Anticommutation bounds for the Kitaev model in a field on a trivalent cage of 3 triangles, 3 quadrilaterals, 1 hexagon and 3 heptagons

With Pauli matrices X, Y, Z on 16 sites, H is the sum of
−XᵢXⱼ on i–j = 1–13, 2–4, 3–15, 5–6, 7–8, 9–10, 11–12, 14–16
−YᵢYⱼ on i–j = 1–12, 2–3, 4–5, 6–7, 8–9, 10–11, 13–14, 15–16
−2ZᵢZⱼ on i–j = 1–2, 3–4, 5–8, 6–11, 7–10, 9–16, 12–13, 14–15
−Zᵢ on every site
Bound its lowest eigenvalue E₀.

Bounds, including those on the stars' eigenvalues, are rounded outwards (lower ones down, upper ones up). Percentages come from the printed bounds.

The 40 terms alone give E₀ ≥ −32×1 − 8×2 = −48. If strings P anticommute in pairs, (Σ cP)² = Σ c². Split H into such groups, and add up their minima:
  −X₁X₁₃ − Y₁₃Y₁₄ − 2Z₁₂Z₁₃ ≥ −√6
  −X₂X₄ − Y₂Y₃ − 2Z₃Z₄ ≥ −√6
  −X₃X₁₅ − Z₃ ≥ −√2
  −X₅X₆ − Y₄Y₅ − 2Z₅Z₈ ≥ −√6
  −X₇X₈ − Y₆Y₇ − 2Z₇Z₁₀ ≥ −√6
  −X₉X₁₀ − Y₈Y₉ − 2Z₉Z₁₆ ≥ −√6
  −X₁₁X₁₂ − Y₁₀Y₁₁ − 2Z₆Z₁₁ ≥ −√6
  −X₁₄X₁₆ − Y₁₅Y₁₆ − 2Z₁₄Z₁₅ ≥ −√6
  −Y₁Y₁₂ − 2Z₁Z₂ ≥ −√5
  the 15 terms left, one by one, ≥ −15
So E₀ ≥ −7×√6 − √2 − √5 − 15×1 ≥ −35.797.

Halving some terms between two groups does better:
  −0.5X₁X₁₃ − 0.5Y₁Y₁₂ − 2Z₁Z₂ ≥ −√4.5
  −0.5X₁X₁₃ − 0.5Y₁₃Y₁₄ − 2Z₁₂Z₁₃ ≥ −√4.5
  −0.5X₂X₄ − 0.5Y₂Y₃ − Z₂ ≥ −√1.5
  −0.5X₂X₄ − 0.5Y₄Y₅ − 2Z₃Z₄ ≥ −√4.5
  −0.5X₃X₁₅ − 0.5Y₂Y₃ − Z₃ ≥ −√1.5
  −0.5X₃X₁₅ − 0.5Y₁₅Y₁₆ − Z₁₅ ≥ −√1.5
  −0.5X₅X₆ − 0.5Y₄Y₅ − Z₅ ≥ −√1.5
  −0.5X₅X₆ − 0.5Y₆Y₇ − Z₆ ≥ −√1.5
  −0.5X₇X₈ − 0.5Y₆Y₇ − Z₇ ≥ −√1.5
  −0.5X₇X₈ − 0.5Y₈Y₉ − 2Z₅Z₈ ≥ −√4.5
  −0.5X₉X₁₀ − 0.5Y₈Y₉ − 2Z₉Z₁₆ ≥ −√4.5
  −0.5X₉X₁₀ − 0.5Y₁₀Y₁₁ − 2Z₇Z₁₀ ≥ −√4.5
  −0.5X₁₁X₁₂ − 0.5Y₁Y₁₂ − Z₁₂ ≥ −√1.5
  −0.5X₁₁X₁₂ − 0.5Y₁₀Y₁₁ − 2Z₆Z₁₁ ≥ −√4.5
  −0.5X₁₄X₁₆ − 0.5Y₁₃Y₁₄ − 2Z₁₄Z₁₅ ≥ −√4.5
  −0.5X₁₄X₁₆ − 0.5Y₁₅Y₁₆ − Z₁₆ ≥ −√1.5
  the 8 terms left, one by one, ≥ −8
So E₀ ≥ −8×√4.5 − 8×√1.5 − 8×1 ≥ −34.769.

Or split H into stars, each with the field on a site and half of each of its bonds. Their lowest eigenvalues are at least −2.122 for {1…16}, so E₀ ≥ −33.952.

From above, take a stabilizer state with Z₁ = Z₂ = Z₃ = Z₄ = Z₅ = Z₆ = Z₇ = Z₈ = Z₉ = Z₁₀ = Z₁₁ = Z₁₂ = Z₁₃ = Z₁₄ = Z₁₅ = Z₁₆ = +1. Then Z₁Z₂ = Z₁·Z₂ = +1, Z₃Z₄ = Z₃·Z₄ = +1, Z₅Z₈ = Z₅·Z₈ = +1, Z₆Z₁₁ = Z₆·Z₁₁ = +1, Z₇Z₁₀ = Z₇·Z₁₀ = +1, Z₉Z₁₆ = Z₉·Z₁₆ = +1, Z₁₂Z₁₃ = Z₁₂·Z₁₃ = +1 and Z₁₄Z₁₅ = Z₁₄·Z₁₅ = +1. The other 16 terms average 0, as each anticommutes with one of these (X₁X₁₃ with Z₁, X₂X₄ with Z₂, X₃X₁₅ with Z₃, X₅X₆ with Z₅, X₇X₈ with Z₇, X₉X₁₀ with Z₉, X₁₁X₁₂ with Z₁₁, X₁₄X₁₆ with Z₁₄, …). So E₀ ≤ −8×2 − 16×1 = −32.

A Lanczos vector on 65,536 states certifies E₀ ≤ −33.32317. Relative to that upper bound, the groups are 4.3% off, the stars 1.9% and the stabilizer state 4.0%. A moment bound minimizes ⟨H⟩ requiring only ⟨O†O⟩ ≥ 0, for O in the span of 1 and:
  the 48 single Paulis (376 moments after symmetry): E₀ ≥ −35.804, 7.4% off
  the 40 terms, knowing only which anticommute (Lovász): E₀ ≥ −33.942, 1.9% off
  the terms, with their true products (716 moments, 0.2 s): E₀ ≥ −33.514, 0.57% off

Uncertified means of each type of term:
term | Lovász | last relaxation | a ground state
XX | 0.236 | 0.187 | 0.164
YY | 0.236 | 0.187 | 0.164
ZZ | 0.943 | 0.949 | 0.946
Z | 0.943 | 0.958 | 0.972